The ground-state spin of Mn₉ as a ring of 8 with one edge capped

Sites 1, 2, 5, 6 are Mn³⁺ (s = 2); sites 3, 4, 7, 8, 9 are Mn²⁺ (s = 5/2). H = Σ J Sᵢ·Sⱼ over 10 bonds (model values, cm⁻¹):
J = 20 on 1–2, 5–6
J = 6 on 1–9, 2–9
J = 4 on 1–8, 2–3, 3–4, 7–8
J = 2 on 4–5, 6–7
Without diagonalizing, which total spin from 1/2 to 41/2 has the least energy E(S)? M is the total Sᶻ.

Bounds are rounded outwards (lower ones down, upper ones up). Differences and the percentage come from the printed bounds.

Lieb–Mattis fails on the loop 1–2–9–1, with its 3 antiferromagnetic bonds. A best collinear state turns 2, 4, 6, 8 down and frustrates 1–9, for an energy −330 + 2×30 = −270 and |M| = 5/2.

S(A) sums the spins on the sites A, and a ⊗ b → c gives the sizes of two spins and of their sum. In a coupled state Sᵢ acts as gᵢS(A) (projection theorem), with g = 1 at first. Joining A to B adds the energy K times the product S(A)·S(B), where K = Σ J gᵢgⱼ over the bonds between them:
  Align S(8,9) to 5: g = 1/2.
  S₅ with S₆, 2 ⊗ 2 → 0: product (0 − 6 − 6)/2 = −6, K = 20, energy −120.
  S₇ with S(8,9), 5/2 ⊗ 5 → 5/2: product (8.75 − 8.75 − 30)/2 = −15, K = 4×(1/2) = 2, energy −30; g scales by (8.75 − 15)/8.75 = −5/7 and 12/7.
  S₂ with S(7,8,9), 2 ⊗ 5/2 → 9/2: product (24.75 − 6 − 8.75)/2 = 5, K = 6×(6/7) = 36/7, energy 180/7; g scales by (6 + 5)/24.75 = 4/9 and 5/9.
  S₁ with S(2,7,8,9), 2 ⊗ 9/2 → 5/2: product (8.75 − 6 − 24.75)/2 = −11, K = 20×(4/9) + 4×(10/21) + 6×(10/21) = 860/63, energy −9460/63; g scales by (6 − 11)/8.75 = −4/7 and 11/7.
  S(1,2,7,8,9) with S₄, 5/2 ⊗ 5/2 → 5: product (30 − 8.75 − 8.75)/2 = 6.25, K = 0, energy 0; g scales by 1/2 and 1/2.
  S(1,2,4,7,8,9) with S₃, 5 ⊗ 5/2 → 5/2: product (8.75 − 30 − 8.75)/2 = −15, K = 4×(22/63) + 4×(1/2) = 214/63, energy −1070/21.
So min E ≤ −120 − 30 + 180/7 − 9460/63 − 1070/21 = −20500/63, with S = 5/2 carried by S(1,2,3,4,7,8,9). A matrix-product state certifies E(3/2) ≤ −345.05. Any sector with a lower bound above that is out.

Split H − 12M into solvable pieces, whose minima add up to a lower bound. M′ is a piece's own M:
  6 S₁·S₂ is least at 2 ⊗ 2 → 0: 6×(−6) = −36
  4 S₃·S₄ − 12M′ is least at 5/2 ⊗ 5/2 → 2: 4×(−5.75) − 12×2 = −47; likewise S₇·S₈
  16 S₅·S₆ − 12M′ is least at 2 ⊗ 2 → 0: 16×(−6) − 12×0 = −96
  4 S₁·S(2,8) is least at 2 ⊗ 9/2 → 5/2: 4×(−11) = −44; likewise S₂·S(1,3)
  2 S₅·S(4,6) is least at 2 ⊗ 9/2 → 5/2: 2×(−11) = −22; likewise S₆·S(5,7)
  3 S(1,2,9)² − 12M′ is least at spin 3/2: 3×3.75 − 12×(3/2) = −6.75
Bonds in several pieces get their full J: 2×6 + 2×4 = 20 on 1–2; 16 + 2×2 = 20 on 5–6 (and bonds equivalent by symmetry). The pieces' fields total 12 on every site. Subtract the squares' s(s+1) terms, 62.25. The sum is −36 − 2×47 − 96 − 2×44 − 2×22 − 6.75 − 62.25 = −427, so at M = S, E(S) ≥ −427 + 12S. That reaches −345.05 at S ≈ 6.83, and excludes S ≥ 15/2.

A moment bound minimizes ⟨H⟩ requiring only ⟨O†O⟩ ≥ 0 for spin polynomials O of a given degree (at degree 3, scalars and vectors on connected sites), and that S² acts as S(S+1) in the moments used. Optimality adds two facts about a sector's lowest state: ⟨[H, Sᵢ·Sⱼ×Sₖ]⟩ = 0, and ⟨[O, [H, O]]⟩ ≥ 0 for O = Σ c Sᵢ·Sⱼ. Certified bounds on E(S) (costs are for S = 3/2), with a dash where one wasn't run:
S | multiplets | degree 1 (20 moments, <0.1 s) ≥ | degree 2 (366, 0.2 s) ≥ | + optimality (366, 0.4 s) ≥ | + degree 3 (934, 1 s) ≥ | trial ≤
1/2 | 16,065 | −402.09 | −345.04 | −344.55 | −342.70 | −342.31
3/2 | 30,300 | −404.41 | −347.97 | −347.45 | −345.49 | −345.05
5/2 | 41,200 | −404.16 | −348.25 | −347.40 | −345.31 | −344.73
7/2 | 47,840 | −401.59 | −345.01 | −344.34 | – | −341.51
9/2 | 49,995 | −396.75 | −339.48 | – | – | –
11/2 | 48,100 | −389.61 | −331.60 | – | – | –
13/2 | 43,085 | −380.15 | −321.33 | – | – | –
The spins not listed are already excluded.

Degree 1 removes none; degree 2 removes S = 1/2 and 7/2 to 13/2; optimality removes none; degree 3 removes none. E(3/2) is enclosed to 0.44 cm⁻¹ (0.13% of 345.05). The bounds don't decide between S = 3/2 and 5/2. The trial energy for S = 5/2 is 0.32 cm⁻¹ above that for 3/2, and E(5/2) is enclosed to 0.58.

Uncertified mean ⟨Sᶻᵢ⟩ at M = S = 3/2 in the last relaxation (trial state in brackets): −0.22 (−0.21) on {1,2}, 0.21 (0.20) on {3,8}, −0.27 (−0.27) on {4,7}, −0.001 (−0.002) on {5,6}, 2.08 (2.08) on {9}. Over all sites they add up to M, apart from rounding.